Magnetization steps of spins 3/2 on a ring of 7

All 7 sites have spin s = 3/2. H = Σ J Sᵢ·Sⱼ over 7 bonds:
J = 1 on 1–2, 1–7, 2–3, 3–4, 4–5, 5–6, 6–7
Bound the lowest energy E(S) of each total spin. With M the total Sᶻ, which M are provably the ground state's in H − hM?

Bounds on E(S) are rounded outwards (lower ones down, upper ones up), and the largest ε is rounded up. Gaps, steps and percentages come from the printed numbers.

The polarized state has E(21/2) = 7×2.25 = 15.75. A magnon Σ uᵢS⁻ᵢ lowers this by ε if εuᵢ = Σⱼ J sⱼ(uᵢ − uⱼ). Here Σⱼ J sⱼ is 3 on every site, which leads to ε(ε³ − (21/2)ε² + (63/2)ε − 189/8)² = 0. The largest ε is the top root of ε³ − (21/2)ε² + (63/2)ε − 189/8, just under 5.703 (2-fold). With each spin split into 2s spins 1/2, magnons are bosons whose hard cores and SᶻSᶻ repulsion (J > 0) only raise the energy, so E(21/2 − k) ≥ 15.75 − 5.703k, and ε is the saturation field.

For S = 7/2, split H − 2M into solvable pieces, whose minima add up to a lower bound. S(A) sums the spins on the sites A, and a ⊗ b → c gives the sizes of two spins and of their sum. M′ is a piece's own M:
  S₁·S₂ − M′ is least at 3/2 ⊗ 3/2 → 0: −3.75 − 1×0 = −3.75; likewise S₁·S₇, S₂·S₃, S₃·S₄, S₄·S₅, S₅·S₆ and S₆·S₇
The pieces' fields total 2×1 = 2 on every site. The sum is −7×3.75 = −26.25, so at M = S, E(S) ≥ −26.25 + 2S.

A moment bound minimizes ⟨H⟩ requiring only ⟨O†O⟩ ≥ 0 for spin polynomials O of a given degree (at degree 3, scalars and vectors on connected sites), and that S² acts as S(S+1) in the moments used. From degree 2 it also uses two facts about a sector's lowest state: ⟨[H, Sᵢ·Sⱼ×Sₖ]⟩ = 0, and ⟨[O, [H, O]]⟩ ≥ 0 for O = Σ c Sᵢ·Sⱼ. At S = 7/2 the sizes are 3 (<0.1 s), 27 (<0.1 s) and 67 (<0.1 s) moments. Certified bounds on E(S), with the pieces retuned for each S:
S | multiplets | magnons ≥ | pieces ≥ | degree 1 ≥ | degree 2 ≥ | degree 3 ≥ | trial ≤
19/2 | 6 | 10.047 | 9.750 | 3.438 | 9.718 | 9.914 | 10.048
17/2 | 21 | 4.344 | 3.750 | −1.722 | 4.240 | 4.444 | 4.756
15/2 | 56 | −1.359 | −2.250 | −6.339 | −0.682 | −0.437 | −0.017
13/2 | 119 | −7.062 | −7.250 | −10.412 | −5.043 | −4.775 | −4.274
11/2 | 210 | −12.765 | −11.250 | −13.942 | −8.840 | −8.562 | −8.004
9/2 | 315 | −18.468 | −15.250 | −16.930 | −12.064 | −11.791 | −11.203
7/2 | 400 | −24.171 | −19.250 | −19.374 | −14.707 | −14.454 | −13.897
5/2 | 426 | −29.874 | −21.000 | −21.275 | −16.765 | −16.533 | −15.999
3/2 | 364 | −35.577 | −21.000 | −22.633 | −18.166 | −18.003 | −17.599
1/2 | 210 | −41.280 | −21.000 | −23.447 | −18.946 | −18.817 | −18.685

Relative to the spectrum's width, about 15.75 + 18.685 = 34.435, the worst gaps to the trial energies are 66% for magnons (at S = 1/2), 16% for pieces (at S = 7/2), 19% for degree 1 (at S = 19/2), 2.5% for degree 2 (at S = 9/2) and 1.7% for degree 3 (at S = 9/2).

M = S is lowest wherever its trial energy − hS is below the lower bound − hS′ of every other spin S′. That proves these steps below saturation:
  M = 1/2 between h = 0 and −18.003 + 18.685 = 0.682
  M = 17/2 between h = 4.756 + 0.437 = 5.193 and 10.047 − 4.756 = 5.291
  M = 19/2 between h = 10.048 − 4.444 = 5.604 and 15.75 − 10.048 = 5.702
The widest of these, at 1/21 of the full M, spans 12% of the saturation field. The table leaves M = 3/2, 5/2, 7/2, 9/2, 11/2, 13/2 and 15/2 undecided.